Temple and Schur bounds for Fe₃ as a sulfide-bridged linear trimer

Sites 1, 3 are Fe³⁺ (s = 5/2); site 2 is Fe²⁺ (s = 2). H = Σ J Sᵢ·Sⱼ over 3 bonds (model values, cm⁻¹):
J = 250 on 1–3
J = 130 on 1–2
J = 100 on 2–3
Bound E(S), the lowest energy of total spin S, and find the ground state's spin.

Bounds are rounded outwards (lower ones down, upper ones up), and the terms of Schur's sum are rounded up. Errors and differences come from the printed numbers.

With S(…) summing spins, H is H₀ = 250 S₁·S₃ + 100 S(1,3)·S₂ plus V = 30 S₁·S₂. If S(1,3) has spin a, H₀ has Kambe's levels ε = 75 a(a+1) + 50 S(S+1) − 2487.5. Also 30 S₁·S₂ ≥ −30×2×(5/2 + 1) = −210.

By Weyl, a sector's nth level is at least its nth ε − 210; ρ is this bound for n = 2. Its first Kambe state has ⟨H⟩ = η ≥ E, where each bond of V adds J × projection factors × the dot product of the groups it joins. V's squared elements w to other states follow from 6j symbols, and only nonzero ones are listed. Temple gives E ≥ η − Σw/(ρ − η) if η < ρ. The Schur complement gives E ≥ L if L < ρ and Σ w/(ε − 210 − L) ≤ η − L.

S = 1, 3 multiplets: a = 1 at ε = −2237.5, 2 at −1937.5, 3 at −1487.5.
  η = −2237.5 + 30×(1/2)×(−3) = −2282.5, and ρ = −2147.5.
  To a = 2 at −1937.5: w = 30²×24/5 = 4320
  Temple: E ≥ −2282.5 − 4320/135 ≥ −2314.5.
  Schur: L = −2309.3 works, as 4320/161.8 ≤ 26.7 ≤ 26.8.

S = 2, 5 multiplets: a = 0 at ε = −2187.5, 1 at −2037.5, 2 at −1737.5, 3 at −1287.5, …
  η = −2187.5 + 0 = −2187.5, and ρ = −2247.5.
  To a = 1 at −2037.5: w = 30²×35/2 = 15750
  Temple fails, as η ≥ ρ.
  Schur: L = −2346.6 works, as 15750/99.1 ≤ 158.94 ≤ 159.1.

S = 0, 1 multiplet: a = 2 at ε = −2037.5.
  η = −2037.5 + 30×(1/2)×(−6) = −2127.5, which is E.

Diagonalization certifies −2297.830 ≤ E(1) ≤ −2297.829. Errors from that upper end, relative to η − E ≈ −2282.5 + 2297.829 = 15.329, with Schur and Ritz keeping the lowest Kambe states exactly:
  Weyl: ≥ −2447.5 (976%)
  Temple: ≥ −2314.5 (109%)
  1 state: ≥ −2309.3 (75%), ≤ −2282.5 (100%)
  2 states: ≥ −2297.857 (0.18%), ≤ −2297.64 (1.2%)
With the true second level, about −2003.18, in place of ρ, Temple's formula would give −2282.5 − 4320/279.32 ≈ −2297.97, an error of 0.92%.

For other spins Weyl gives E(3) ≥ −1947.5 from a = 1, E(4) ≥ −1247.5 from a = 2, E(5) ≥ −297.5 from a = 3, and no less for the rest. That leaves S = 1 and 2 open. With every sector diagonalized, E(1) ≤ −2297.829 and any other spin has E ≥ −2268.36, so 1 is lowest, by at least 29.469 cm⁻¹.